Boundary terms in a cluster bound for the spinless t–V model on the dice lattice at n = 1/2

Spinless fermions move on an infinite two-dimensional lattice with sites A, B and C in each cell. Each cell's bonds, with the far end's cell offset in brackets, are A–B, B–A(1,0), C–A(1,0), B–A(0,1), C–A(0,1), C–A(1,1). Coordination numbers are 6 for A, and 3 for B and C.

  H = Σ_bonds [−t T_ij + V q_i q_j],

with T_ij = c†_i c_j + h.c. and q_i = n_i − ½. Here t = 1 and V = 4. There are n = 1/2 fermions per site, or 3/2 per cell, and e is the ground-state energy per site.

Take the cluster A01 B01 C01 A02 C10 A11 B11 A12 A21, with sites numbered 1 to 9 in that order. Sites are named by position, so B10 is site B of cell (1,0). Which equalities between the means of equivalent operators raise its lower bound on e most, starting from equal weights?

Bounds are rounded outwards (lower ones down, upper ones up). Gaps and percentages come from the printed numbers.

Averaging a ground state over the lattice's symmetries keeps its energy and gives equivalent terms equal means. The equivalent sites are B ~ C. So if a cluster operator h has the same total coefficient, for each type of term, as one cell of H, then 3e = ⟨h⟩, which is at least the lowest level λ of h over all sectors of particle number. Particle–hole symmetry makes a chemical potential unnecessary. A cluster's means refer to the lowest state of h, or to a mixture if there are several. The cluster has the bonds 12 24 26 34 36 38 56 59 67 78 79. Equal weights give
  h = −(6/11)(T_12 + T_24 + T_26 + T_34 + T_36 + T_38 + T_56 + T_59 + T_67 + T_78 + T_79) + (24/11)(q_1 q_2 + q_2 q_4 + q_2 q_6 + q_3 q_4 + q_3 q_6 + q_3 q_8 + q_5 q_6 + q_5 q_9 + q_6 q_7 + q_7 q_8 + q_7 q_9),
and e ≥ −2.2975. The largest sector has 126 states. Some of the means that should agree are (uncertified)
  T_12 0.444, T_24 0.274, T_26 0.173, T_34 0.308, T_36 0.174, T_38 0.292, T_56 0.229, T_59 0.422, T_67 0.163, T_78 0.310, T_79 0.274;
  q_1 q_2 −0.235, q_2 q_4 −0.209, q_2 q_6 −0.200, q_3 q_4 −0.224, q_3 q_6 −0.211, q_3 q_8 −0.221, q_5 q_6 −0.214, q_5 q_9 −0.232, q_6 q_7 −0.212, q_7 q_8 −0.225, q_7 q_9 −0.211.

Upper bounds come from trial states. Uncorrelated sites, filled at random, have energy 0. A Hartree–Fock state in a tripled cell (densities that differ by up to 0.81 on equivalent sites) gives e ≤ −1.2950. Separate strips holding 8/9 of the bonds, in matrix-product states of bond dimension 20, give e ≤ −1.2492. Large domains of trial states with densities 1/3 and 2/3 give e ≤ −2.1376. A gap is the distance from a lower bound to −2.1376, relative to the energy 2.1376 gained over the uncorrelated sites.

If operators F and G are equivalent in the lattice, a multiple of F − G may be added to h, and the best one forces ⟨F⟩ = ⟨G⟩. For the five types of operator whose means disagree most, among simple ones on up to three orbitals, imposing just the most violated relation gives
  T_12 − T_67, with mean 0.281: e ≥ −2.2851;
  q_7 T_69 − q_2 T_14, with mean 0.044: e ≥ −2.2834;
  q_6 T_57 − q_9 T_57, with mean 0.040: e ≥ −2.2913;
  q_2 q_6 − q_1 q_2, with mean 0.035: e ≥ −2.2808;
  T_28 − T_58, with mean 0.023: e ≥ −2.2974.
Each step below makes such trials and keeps the best, reoptimizing all coefficients. An arrow is a translation, and ~ another symmetry.
step | F | G | their sites | ⟨F⟩, ⟨G⟩ before | both after | lower bound | its rise as a share of the starting gap
1 | q_2 q_6 | q_1 q_2 | B01 A11 ~ A01 B01 | −0.200, −0.235 | −0.219 | −2.2808 | 10%
2 | T_59 | T_36 | C10 A21 ~ C01 A11 | 0.446, 0.125 | 0.225 | −2.2674 | 8.4%
3 | q_7 T_68 | q_2 T_14 | B11 A11 A12 → B01 A01 A02 | 0.003, −0.030 | −0.008 | −2.2603 | 4.4%
4 | q_5 T_69 | q_7 T_89 | C10 A11 A21 ~ B11 A12 A21 | 0.001, −0.030 | −0.012 | −2.2501 | 6.4%
5 | q_3 q_6 | q_5 q_9 | C01 A11 ~ C10 A21 | −0.212, −0.237 | −0.223 | −2.2396 | 6.6%
6 | T_79 | T_67 | B11 A21 ~ A11 B11 | 0.298, 0.106 | 0.176 | −2.2323 | 4.6%
7 | T_78 | T_26 | B11 A12 ~ B01 A11 | 0.321, 0.162 | 0.225 | −2.2277 | 2.9%
8 | q_4 q_8 | q_1 q_6 | A02 A12 → A01 A11 | 0.222, 0.196 | 0.212 | −2.2226 | 3.2%
9 | q_5 T_46 | q_7 T_16 | C10 A02 A11 ~ B11 A01 A11 | 0.031, 0.001 | 0.021 | −2.2166 | 3.8%

At step 5 the largest mismatch, 0.162 between T_34 and T_67, would have gained 0.0050, against 0.0105 for the one kept. Steps 3, 4, 8 and 9 bring in operators that h did not contain. Rounded to three decimals, the final certificate adds to h
  3.568(q_2 q_6 − q_1 q_2) + 0.393(T_59 − T_36) + 1.095(q_7 T_68 − q_2 T_14) + 0.952(q_5 T_69 − q_7 T_89) + 3.727(q_3 q_6 − q_5 q_9) + 0.304(T_79 − T_67) + 0.266(T_78 − T_26) + 1.657(q_4 q_8 − q_1 q_6) + 1.097(q_5 T_46 − q_7 T_16).
With 0, 1, 2, … fermions the lowest levels are about 6.00, −2.12, −5.06, −6.613, −6.650, −6.650, −6.613, −5.06, −2.12, 6.00. The proved minimum gives e ≥ −6.6496/3 ≥ −2.2166.

Optimizing the weights of H's terms imposes 20 relations and gives −2.2002. Whole families add to that:
family | more relations | lower bound | share of that gap closed
+ q_i q_j | 17 | −2.1974 | 4.5%
+ T_ij | 7 | −2.1980 | 3.5%
+ the families on up to two orbitals together | 24 | −2.1963 | 6.2%
+ the families on up to three orbitals together | 102 | −2.1857 | 23%
The single families' largest mismatches at the optimized weights are q_3 q_9 −0.215 against q_5 q_8 −0.221; T_17 0.005 against T_45 −0.107.
The last row includes 78 relations from families that were not tried alone. The last row took 9 s from a warm start, and the nine chosen relations reach 72% of its gain over their starting point.

The gap 0.0481 of the best bound splits among the terms of H by the difference of their uncertified means:
term | coefficient per site | mean in the bound | in the best trial state | part of the gap
T_ij | −2 | 0.18060 | 0.13310 | 0.095
q_i q_j | 8 | −0.22805 | −0.23393 | −0.047

Result: −2.1857 ≤ e ≤ −2.1376, a gap of 2.3%. The lower bound comes from adding the families on up to three orbitals together, by a separate certificate that is not shown. The best single-domain mean-field energy found, −1.2950, is too high by 0.8426 to 0.8907.